Moment hierarchy for the spin-1 Heisenberg model on the spinel lattice, J = (1, 1)

Spins 1 sit on the infinite spinel lattice (a pyrochlore lattice coupled to a diamond lattice's sites). Its 3D cell has six sites (A1 to A4, B1, B2), and A2(0,0,1) is A2 shifted by (0,0,1) cells. Each cell's 36 bonds form two symmetry classes:
class 1, J₁ = 1: A1–A2, A1–A2(0,0,1), A1–A3, A1–A3(−1,0,0), A1–A4, A1–A4(0,−1,0), A2–A3, A2–A3(−1,0,−1), A2–A4, A2–A4(0,−1,−1), A3–A4, A3–A4(1,−1,0) (between octahedral sites, making a connected net)
class 2, J₂ = 1: A1–B1(−1,0,0), A1–B1(0,−1,0), A1–B1(0,0,1), A1–B2, A1–B2(−1,1,0), A1–B2(−1,0,−1), A2–B1, A2–B1(−1,0,0), A2–B1(0,−1,0), A2–B2(0,0,−1), A2–B2(−1,0,−1), A2–B2(−1,1,−1), A3–B1, A3–B1(0,−1,0), A3–B1(0,0,1), A3–B2, A3–B2(0,1,0), A3–B2(0,0,−1), A4–B1, A4–B1(−1,0,0), A4–B1(0,0,1), A4–B2(0,1,0), A4–B2(−1,1,0), A4–B2(−1,1,−1) (between octahedral and tetrahedral sites, making a connected net)
H = Σ J Sᵢ·Sⱼ counts each bond once, with ħ = 1. Bound the ground-state energy per site, e.

Bounds and proved ranges are rounded outwards (lower ends down, upper ends up), and a tiny safety margin can shift even round values. Gaps and percentages come from the printed numbers.

Let c₁, c₂ be the means of ⟨S·S⟩ over each class. Then e = 2c₁ + 4c₂. Squares give a first bound. Their four-spin terms cancel by S×S = iS, and an unbonded pair is given its extreme S·S.
Let S be A1's spin, and L₁ the sum over A2, A2(0,0,1), A3, A3(−1,0,0), A4, A4(0,−1,0) and L₂ the sum over B1(−1,0,0), B1(0,−1,0), B1(0,0,1), B2, B2(−1,1,0), B2(−1,0,−1). For U = −7.9 S − L₁ − 0.8 L₂ + iS×(L₁ + 0.8 L₂) and V = 7.9 + S·(L₁ + 0.8 L₂),
  0 ≤ U†·U + V² = 187.23 + 44.4 S·L₁ + 36S·L₂ + 3L₁² + 4.8 L₁·L₂ + 1.92 L₂².
On average S·L₁ = 6c₁, S·L₂ = 6c₂, L₁² ≤ 30 + 12c₁, L₁·L₂ ≤ 18 + 18c₂ and L₂² ≤ 42, so 302.4 c₁ + 302.4 c₂ ≥ −444.27.
Let S be B1's spin, and L₂ the sum over A1(1,0,0), A1(0,1,0), A1(0,0,−1), A2, A2(1,0,0), A2(0,1,0), A3, A3(0,1,0), A3(0,0,−1), A4, A4(1,0,0), A4(0,0,−1). For U = −10.4 S − L₂ + iS×L₂ and V = 10.4 + S·L₂,
  0 ≤ U†·U + V² = 324.48 + 59.4 S·L₂ + 3L₂².
On average S·L₂ = 12c₂ and L₂² ≤ 120 + 36c₁, so 108c₁ + 712.8 c₂ ≥ −684.48.
Multiplying by 0.005433 and 0.003307 and adding gives e ≥ −4.6773 + R, with the remainder R = −0.0001 c₁ − 0.00017 c₂ (rounded away from zero). Since c₁ ≤ 1 and c₂ ≤ 1, R ≥ −0.00027. So e ≥ −4.6776.

Any state bounds e from above. These repeat a unit along the given cell vectors, perhaps with commuting or disjoint gates on top, so that interval arithmetic can evaluate them on the infinite lattice.
optimized unit | repeated by | e ≤
24 unentangled spins | (1,0,0) (1,−1,1) (0,2,2) | −2.2978
18 spins with 108 commuting gates exp(−iθSᶻSᶻ), one a bond, in local axes | (1,0,0) (1,−1,1) (0,1,2) | −2.5549
two 10-site and one 4-site cluster | (1,0,0) (1,−1,1) (0,2,2) | −2.4195
one 10-site and one 8-site cluster joined by six 3-site gates | (1,0,0) (1,−1,1) (0,1,2) | −2.4806

The matrix ⟨P†Q⟩ over any list of operators is positive semidefinite in every state. A ground state averaged over symmetries keeps its energy, so entries can be equated under translations and 48 point operations, and many vanish or coincide by spin symmetries and time reversal. Optimizing over the remaining entries, or moments, is a semidefinite program, whose dual certificate is verified in interval arithmetic. Lists are centred on A1 and B1, with 1 included, and reach is the sum of an operator's sites' distances from the centre, in bonds. For example, with A1, A2, B2 as sites 0 to 2, the matrix's real part, summed over components, includes
P \ Q | S₀ | S₁ | S₂ | iS₀×S₁ | iS₀×S₂
S₀ | 2 | c₁ | c₂ | −c₁ | −c₂
S₁ | c₁ | 2 | ⟨S₁·S₂⟩ | c₁ | 0
S₂ | c₂ | ⟨S₁·S₂⟩ | 2 | 0 | c₂
iS₀×S₁ | −c₁ | c₁ | 0 | 4 − c₁ − ⟨(S₀·S₁)²⟩ | 2⟨S₁·S₂⟩ − Re⟨(S₀·S₁)(S₀·S₂)⟩
iS₀×S₂ | −c₂ | 0 | c₂ | 2⟨S₁·S₂⟩ − Re⟨(S₀·S₁)(S₀·S₂)⟩ | 4 − c₂ − ⟨(S₀·S₂)²⟩

rung | operators added (how many at each centre) | moments | e ≥ | relative gap to −2.5549 | uncertified c₁, c₂ | seconds
1 | Sᵢ to reach 1 (13+13) | 11 | −4.6667 | 83% | 0.33, −1.33 | <0.1
2 | Sᵢ to reach 2 (57+57) | 45 | −4.6667 | 83% | 0.33, −1.33 | <0.1
3 | Sᵢ·Sⱼ on bonds to reach 2 (36+30) | 112 | −4.6667 | 83% | 0.33, −1.33 | 0.1
4 | Sᵢ×Sⱼ on bonds to reach 2 (36+30) | 193 | −3.0900 | 21% | −0.10, −0.72 | 0.3
5 | rank-2 SᵢSⱼ on bonds to reach 2 (36+30) | 193 | −3.0900 | 21% | −0.10, −0.72 | 0.3
6 | products of spins two steps apart to reach 2 (258+276) | 1327 | −2.9659 | 16% | −0.14, −0.67 | 4
7 | Sᵢ to reach 3 (153+159); Sᵢ·Sⱼ on bonds to reach 3 (120+126); Sᵢ×Sⱼ on bonds to reach 4 (222+216); rank-2 SᵢSⱼ on bonds to reach 3 (120+126) | 4427 | −2.8751 | 13% | −0.06, −0.69 | 63
Rank 2 is the symmetric traceless part of the tensor product, and pairs two steps apart get all three products. Three-spin products live on connected triples, as Sᵢ(Sⱼ·Sₖ) and Sᵢ·(Sⱼ×Sₖ). The levels of a twelve-arm star require 12c₂ ≥ −13, but rungs 1, 2 and 3 have −15.96, −15.96 and −15.96. Rung 4 has −8.64. A * marks a valid bound from a solve that stopped short.

Starting from rung 6's −2.9659, each group of operators is either dropped or extended by one shell, and the extensions' gains were used to choose rung 7:
operators | e ≥ if dropped | next reach (how many) | moments | e ≥ if extended
Sᵢ | −3.8264 | 3 (153+159) | 1398 | −2.8904
Sᵢ·Sⱼ on bonds | −3.0848 | 3 (120+126) | 1869 | −2.9659
Sᵢ×Sⱼ on bonds | −3.0848 | 3 (120+126) | 2391 | −2.9218*
rank-2 SᵢSⱼ on bonds | −2.9659 | 3 (120+126) | 2910 | −2.9659
products of spins two steps apart | −3.0900 | not run | – | –
three-spin products | absent | 2 (264+264) | 2003 | −2.9573
Dropping Sᵢ costs most, 0.8605 or 209% of that rung's gap. Adding Sᵢ×Sⱼ on bonds gained 1.5767 at first, but only 0.1189 of that is lost by dropping them now.

Rung 7 raises the −4.6776 worked out above to −2.8751, with a separate certificate that isn't printed. So −2.8751 ≤ e ≤ −2.5549, which is 0.2571 to 0.5773 below the unentangled state's −2.2978. Minimizing and maximizing a mean under rung 6 and e ≤ −2.5549 bounds it too.
symmetry-averaged mean | rung 7, uncertified | best trial state | proved range
c₁ | −0.063 | 0.215 | −0.506 to 0.720
c₂ | −0.687 | −0.746 | −0.999 to −0.385
S·S on A1–A2(−1,0,0) (2 steps) | 0.500 | not run | −0.061 to 0.887
S·S on A1–B1 (2 steps) | −0.005 | not run | −0.882 to 0.961
S·S on A1–B2(0,1,1) (3 steps) | −0.503 | not run | −1.018 to 0.391
S·S on A1–A2(1,0,0) (3 steps) | 0.019 | not run | −0.609 to 0.891

At other values of J₂, rung 6 and a state with commuting gates, its repeating unit and angles chosen afresh for each row, give these bounds, beside the rung's uncertified means:
J₂ | e ≥ | e ≤ | relative gap | c₁ | c₂ | S·S on A1–A2(−1,0,0)
0.25 | −1.4001 | −1.1282 | 24% | −0.52 | −0.36 | 0.29
0.5 | −1.8148 | −1.4222 | 28% | −0.43 | −0.47 | 0.37
0.75 | −2.3423 | −1.8918 | 24% | −0.31 | −0.58 | 0.43
1.25 | −3.6971 | −3.3855 | 9.2% | 0.14 | −0.80 | 0.62
1.5 | −4.5646 | −4.3860 | 4.1% | 0.54 | −0.94 | 0.79
2 | −6.6350 | −6.4988 | 2.1% | 0.95 | −1.07 | 0.97